Two equal rooms joined by one door

The hard box 0 < x < 18, 0 < y < 6 has a thin hard wall at x = 9, open for 2 < y < 4. Bound the lowest levels of the continuum −∇².

Bounds, including those on the lowest level's shift, are rounded outwards (lower ones down, upper ones up). Gaps and the shift come from the printed numbers.

Without the wall, the first levels are 5π²/162 = 0.3046 and 13π²/324 = 0.3960026. With the door shut, the first is 13π²/324 = 0.3960026. At energy E, the mode sin qy with q = mπ/6 has κ = √(q² − E), and with unit value at the wall and zero at both ends, its slope drops there by D = 2κ coth 9κ.

Weinstein's method lowers the levels by relaxing ψ = 0 on the wall to the single condition ∫gψ dy = 0. Take g = 1 on (0, 1.75), 6 on (1.75, 2), 6 on (4, 4.25) and 1 on (4.25, 6), so that G = ∫g sin qy dy = [1 + 5 cos(7q/4) − 6 cos(2q) + 6 cos(4q) − 5 cos(17q/4) − cos(6q)]/q. At E = 0.377:

m | κ | D | G | G²/D ≤
1 | 0.3206935i | −2.45695 | 3.98705 | −6.470
3 | 1.4458 | 2.8916 | 3.0311 | 3.178
5 | 2.545 | 5.090 | −2.026 | 0.807
7 | 3.6134 | 7.227 | 1.614 | 0.361
9 | 4.672 | 9.344 | 2.159 | 0.499
11 | 5.727 | 11.45 | −2.072 | 0.375
13 | 6.779 | 13.56 | 0.578 | 0.025
15 | 7.830 | 15.66 | 2.2698 | 0.329
17 | 8.880 | 17.76 | −1.563 | 0.138
19 | 9.929 | 19.86 | −0.271 | 0.004

The modes that the table skips have G = 0. The later terms add at most 0.470, for a total of at most −0.284. A negative total means that the constraint removes the one level below E, so λ₁ ≥ 0.377. From above, let ψ solve −∇²ψ = Eψ in each room. Across the door it is piecewise linear, with 0 at the ends and 5 at 2.5, 6 at 3 and 5 at 3.5. Its transform is F = [−10 sin(2q) + 8 sin(5q/2) + 4 sin(3q) + 8 sin(7q/2) − 10 sin(4q)]/q². At E = 0.383:

m | κ | D | F | F²D ≤
1 | 0.3299156i | −3.7904 | 7.7850 | −229.7
3 | 1.4437 | 2.887 | −6.2064 | 111.3
5 | 2.544 | 5.088 | 3.715 | 70.3
7 | 3.6126 | 7.225 | −1.279 | 11.9
9 | 4.6716 | 9.343 | −0.329 | 1.1
11 | 5.726 | 11.45 | 0.867 | 8.7
13 | 6.779 | 13.56 | −0.621 | 5.3
15 | 7.830 | 15.66 | 0.119 | 0.3
17 | 8.880 | 17.76 | 0.217 | 0.9
19 | 9.929 | 19.86 | −0.257 | 1.4

The modes that the table skips have F = 0. The later terms add at most 2.3, for a total of at most −16.2. This has the sign of ∫|∇ψ|² − Eψ², so λ₁ ≤ 0.383. With several functions of each kind the sums become matrices, whose negative eigenvalues count the levels. The first row below starts afresh, with a constant g on each piece of wall and a single hat function in each door, and later rows subdivide these, most finely near the wall's tips. Levels that the first row already fixes to within 0.05% are left out.

functions g, ψ | λ₁ | λ₃ | λ₅ | λ₁'s gap/shift | time
2, 1 | 0.368 to 0.385 | 0.656 to 0.715 | 1.151 to 1.219 | 106% | 0.1 s
8, 5 | 0.3787 to 0.3810 | 0.6929 to 0.7009 | 1.216 to 1.217 | 14% | 0.1 s
14, 9 | 0.37961 to 0.38017 | 0.6959 to 0.6980 | 1.216 to 1.217 | 3.5% | 0.1 s
28, 19 | 0.379862 to 0.379913 | 0.6968 to 0.6971 | 1.216 to 1.217 | 0.32% | 0.3 s

The shift of λ₁ from the shut room is 0.01608 to 0.01615, and the table divides by the first. This shift is also the splitting from the lowest odd state, since that ignores the door.